Cluster expansion of a lattice gas on the hexagonal lattice of chains: how to share the energy among clusters

The infinite hexagonal lattice of chains consists of the integer points (x, y, z), with metric R² = 3x² + 3xy + 3y² + 2z². Each site has an occupation n = 0 or 1, and H = Σ V nᵢnⱼ + Σ W nᵢnⱼnₖ − Σ μ nᵢ, counting each pair once, with couplings labelled by symmetry class. W acts on every image of the equilateral triangle (0,0,0), (1,0,0), (0,1,0) (2 per site).

class | R² | example | pairs per site
1 | 2 | (0,0,0) to (0,0,1) | 1
2 | 3 | (0,0,0) to (1,0,0) | 3
4 | 8 | (0,0,0) to (0,0,2) | 1

Bound the ground-state energy per site, E₀, for (V₁, V₂, V₄, W, μ) = (−3, 2, 1, −1, 3), (3, 1, 1, 1, 13) and (4, −2, 1, −1, 1).

With spatial averages θ = ⟨n⟩, P = ⟨nᵢnⱼ⟩ and T = ⟨nᵢnⱼnₖ⟩, the energy per site is E = V₁P₁ + 3V₂P₂ + V₄P₄ + 2WT − μθ. If a cluster's energy ε averages to E over its symmetry images, then E₀ ≥ min ε. Equal shares divide each coefficient by the number of such terms in the cluster. Optimized shares, from a linear program, move weight between terms that are congruent under the lattice's symmetries. Consistent marginals also allow differences of congruent products that are not in H, which average to zero too. Every bound is checked exactly on all states. The clusters need not be nested, and a site's letter also stands for its value.

sites | cluster | terms in θ, P₁, P₂, P₄, T | states up to symmetry
5 | a (0,0,−1), b (0,0,0), c (1,0,0), d (0,1,0), e (0,0,1) | 5, 2, 3, 1, 1 | 18
9 | a (0,0,−1), b (0,−1,0), c (1,−1,0), d (−1,0,0), e (0,0,0), f (1,0,0), g (−1,1,0), k (0,1,0), l (0,0,1) | 9, 2, 12, 1, 6 | 78
11 | a (0,0,−2), b (0,0,−1), c (0,−1,0), d (1,−1,0), e (−1,0,0), f (0,0,0), g (1,0,0), k (−1,1,0), l (0,1,0), m (0,0,1), o (0,0,2) | 11, 4, 12, 3, 6 | 260
13 | a (0,0,−3), b (0,0,−2), c (0,0,−1), d (0,−1,0), e (1,−1,0), f (−1,0,0), g (0,0,0), k (1,0,0), l (−1,1,0), m (0,1,0), o (0,0,1), p (0,0,2), r (0,0,3) | 13, 6, 12, 5, 6 | 936

The 5-site cluster can be checked by hand. The table below lists its states up to symmetry, with their sums of the terms in θ, P₁, P₂, P₄, T, and their energies.
For (−3, 2, 1, −1, 3), equal shares for (θ, P₁, P₂, P₄, T) are (−3/5, −3/2, 2, 1, −2), which gives ε₁ ≥ −19/5. Adding (16/15)(a + e) − (16/15)(c + d), which averages to 0, gives ε₁′ ≥ −5/3.
For (3, 1, 1, 1, 13), equal shares are (−13/5, 3/2, 1, 1, 2), which gives ε₂ ≥ −42/5. Adding (31/30)(a + e) − (31/15)b, which averages to 0, gives ε₂′ ≥ −19/3.
For (4, −2, 1, −1, 1), equal shares are (−1/5, 2, −2, 1, −2), which gives ε₃ ≥ −43/5. Adding −(37/15)(a + e) + (37/15)(c + d), which averages to 0, gives ε₃′ ≥ −13/3.

abcde | sums of its terms | 10ε₁ | 30ε₁′ | 10ε₂ | 30ε₂′ | 5ε₃ | 15ε₃′
00000 | 0, 0, 0, 0, 0 | 0 | 0 | 0 | 0 | 0 | 0
00001 | 1, 0, 0, 0, 0 | −6 | 14 | −26 | −47 | −1 | −40
00010 | 1, 0, 0, 0, 0 | −6 | −50 | −26 | −78 | −1 | 34
00011 | 2, 0, 0, 0, 0 | −12 | −36 | −52 | −125 | −2 | −6
00110 | 2, 0, 1, 0, 0 | 8 | −40 | −42 | −126 | −12 | 38
00111 | 3, 0, 1, 0, 0 | 2 | −26 | −68 | −173 | −13 | −2
01000 | 1, 0, 0, 0, 0 | −6 | −18 | −26 | −140 | −1 | −3
01001 | 2, 1, 0, 0, 0 | −27 | −49 | −37 | −142 | 8 | −13
01010 | 2, 0, 1, 0, 0 | 8 | −8 | −42 | −188 | −12 | 1
01011 | 3, 1, 1, 0, 0 | −13 | −39 | −53 | −190 | −3 | −9
01110 | 3, 0, 3, 0, 1 | 22 | 2 | −28 | −146 | −43 | −55
01111 | 4, 1, 3, 0, 1 | 1 | −29 | −39 | −148 | −34 | −65
10001 | 2, 0, 0, 1, 0 | −2 | 58 | −42 | −64 | 3 | −65
10011 | 3, 0, 0, 1, 0 | −8 | 8 | −68 | −142 | 2 | −31
10111 | 4, 0, 1, 1, 0 | 6 | 18 | −84 | −190 | −9 | −27
11001 | 3, 2, 0, 1, 0 | −38 | −50 | −38 | −114 | 22 | −8
11011 | 4, 2, 1, 1, 0 | −24 | −40 | −54 | −162 | 11 | −4
11111 | 5, 2, 3, 1, 1 | −10 | −30 | −40 | −120 | −20 | −60

For (−3, 2, 1, −1, 3), take particles only where x − y ≡ 0 mod 3 (3-site cell, space group P6/mmm). Its moments (θ, P₁, P₂, P₄, T) are (1/3, 1/3, 0, 1/3, 0), so E₀ ≤ −5/3. The table gives a lowest state of each cluster under equal shares, and its lower bounds. Gaps, in brackets, are relative to the ordering energy (a uniformly random configuration’s energy minus this one’s), −3/4 + 5/3 = 11/12. Consistent marginals gain nothing over optimized shares on these clusters.

sites | lowest state | equal | optimized
5 | 11001 | −19/5 (233%) | −5/3
9 | 100010001 | −3 (145%) | −5/3
11 | 11000100011 | −37/11 (185%) | −5/3
13 | 1110001000111 | −47/13 (213%) | −5/3

So E₀ = −5/3. On 5 sites equal shares pick 11001, which, averaged over the cluster's symmetries, gives ⟨c⟩ = 0 but ⟨a⟩ = 1, although these are congruent.

For (3, 1, 1, 1, 13), take vacancies only where x − y − z ≡ 0 mod 3 (3-site cell, space group R-3m). Its moments are (2/3, 1/3, 1/3, 1/3, 0), so E₀ ≤ −19/3. Gaps, in brackets, are relative to the ordering energy, −9/2 + 19/3 = 11/6. Consistent marginals gain nothing over optimized shares on these clusters.

sites | lowest state | equal | optimized
5 | 10111 | −42/5 (113%) | −19/3
9 | 111101111 | −163/18 (148%) | −19/3
11 | 11111011111 | −280/33 (117%) | −19/3
13 | 1011110111101 | −79/10 (85%) | −19/3

So E₀ = −19/3. On 5 sites equal shares pick 10111, which gives ⟨b⟩ = 0 but ⟨a⟩ = 1.

For (4, −2, 1, −1, 1), take vacancies only where z ≡ 0 mod 3 (3-site cell, space group P6/mmm). Its moments are (2/3, 1/3, 2/3, 1/3, 2/3), so E₀ ≤ −13/3. Gaps, in brackets, are relative to the ordering energy, −1 + 13/3 = 10/3. Consistent marginals gain nothing over optimized shares on these clusters.

sites | lowest state | equal | optimized
5 | 01110 | −43/5 (128%) | −13/3
9 | 011111110 | −79/9 (133%) | −13/3
11 | 00111111100 | −95/11 (129%) | −13/3
13 | 1001111111001 | −113/13 (131%) | −13/3

So E₀ = −13/3.

The linear programs for the two largest clusters took 0.1 s on 11 sites and 0.4 s on 13 sites.